Certified correlations of the spin-1 Heisenberg double sawtooth chain

Each cell n ∈ ℤ has spins aₙ, bₙ and cₙ of length 1 (ħ = 1), and

H = Σₙ [aₙ·bₙ + aₙ·cₙ + bₙ·aₙ₊₁ + cₙ·aₙ₊₁ + aₙ·aₙ₊₁].

Bound the mean of O = aₙ·aₙ₊₁, averaged over n, in every ground state, and then other correlations.

Bounds are rounded outwards (lower ones down, upper ones up). Widths come from the printed bounds.

The spectrum of O runs from −2 to 1. A matrix-product state of bond dimension χ = 48 has energy at most U = −4.1362 per cell. A ground state of H is a trial state for H + tΣₙO, so if that operator's energy is at least L(t), then t⟨O⟩ ≥ L(t) − U.

For t = 0.5, that operator is the sum of the translates of

K = a₁·b₁ + a₁·c₁ + b₁·a₂ + c₁·a₂ + 1.5 a₁·a₂.

For total spin 0, with a₁ + b₁ of length 0, 1 or 2, the matrix is [[−4, −√3/3, 0], [−√3/3, −15/4, −√15/12], [0, −√15/12, −13/4]]. The lowest sectors of K begin at −4.5 for total spin 0, −4.5 for 1 and −3 for 2. So ⟨O⟩ ≥ (−4.5 + 4.1362)/0.5 ≥ −0.728.

For t = −0.5, take

K = 0.25 a₁·b₁ + 0.75 a₂·b₂ + 0.25 a₁·c₁ + 0.75 a₂·c₂ + b₁·a₂ + c₁·a₂ + 0.5 a₁·a₂.

The lowest sectors of K begin at −4.5575 for total spin 2, −4.531 for 3 and −4.353 for 4. So ⟨O⟩ ≤ (−4.558 + 4.1362)/(−0.5) ≤ 0.844.

Averaged over translations, any state's density matrix on the consecutive sites a₁, b₁, c₁, a₂, b₂, c₂, a₃ (written a₁…a₃) has equal marginals on its first and last four spins. Minimizing the energy over all such matrices, at round values of t picked with hindsight from the optimization below, gives:

t | L(t) | ⟨O⟩
−0.5 | −4.530 | ≤ 0.788
−0.2 | −4.2852 | ≤ 0.745
−0.1 | −4.2124 | ≤ 0.762
0.1 | −4.0841 | ≥ 0.521
0.2 | −4.0313 | ≥ 0.524
0.5 | −3.950 | ≥ 0.372

With t optimized for each side, and shown rounded, the interval closes as follows. Each row rests on separate certificates, which are not printed. At infinite t, H drops out, which leaves a bound on O alone, such as an end of its spectrum. Widths are fractions of the operator's spectral range.

best cluster tried of each length, by L(0) | L(0) | best t (lower, upper) | ⟨O⟩ | width | time
a₁…a₂ | −5.00001 | 0.50, −∞ | −0.728 to 1 | 58% | 0.04 s
a₁…b₂ | −4.646 | 0.5024, −∞ | −0.586 to 1 | 53% | 0.09 s
a₁…c₂ | −4.257 | 0.411, −0.584 | −0.200 to 0.824 | 34% | 0.2 s
a₁…a₃ | −4.1450 | 0.147, −0.183 | 0.530 to 0.745 | 7.2% | 0.9 s

Without any U, a₁…a₃ allows −1.501 to 1; with U = −2.99999 (χ = 1), −1.059 to 1; with U = −3.815 (χ = 2), −0.245 to 1; with U = −4.113 (χ = 4), 0.417 to 0.829; with U = −4.1306 (χ = 8), 0.497 to 0.771.

The same method bounds other means. The last two columns, from the density matrix that gives L(0) and from the trial state, are uncertified.

operator | spectral range | proved on a₁…a₃ | width | at L(0) | trial state
aₙ·bₙ | 3 | −1.298 to −1.086 | 7.1% | −1.197 | −1.191
aₙ·aₙ₊₁ | 3 | 0.530 to 0.745 | 7.2% | 0.644 | 0.627
(aₙ·bₙ)² | 3 | 2.053 to 2.369 | 11% | 2.211 | 2.198
bₙ·cₙ | 3 | 0.989 to 1 | 0.37% | 1.000 | 1.000
(bₙ·cₙ)² | 3 | 1 to 1.011 | 0.37% | 1.000 | 1.000
cₙ·bₙ₊₁ | 3 | 0.683 to 0.939 | 8.5% | 0.832 | 0.810
aₙ·bₙ₊₁ | 3 | −0.843 to −0.208 | 21% | −0.543 | −0.515

These averages over n have consequences. The spins aₙ and bₙ are entangled for at least some n, as −1.086 < −1, the limit for separable states. The term aₙ·aₙ₊₁ has a positive mean energy, at least 0.530.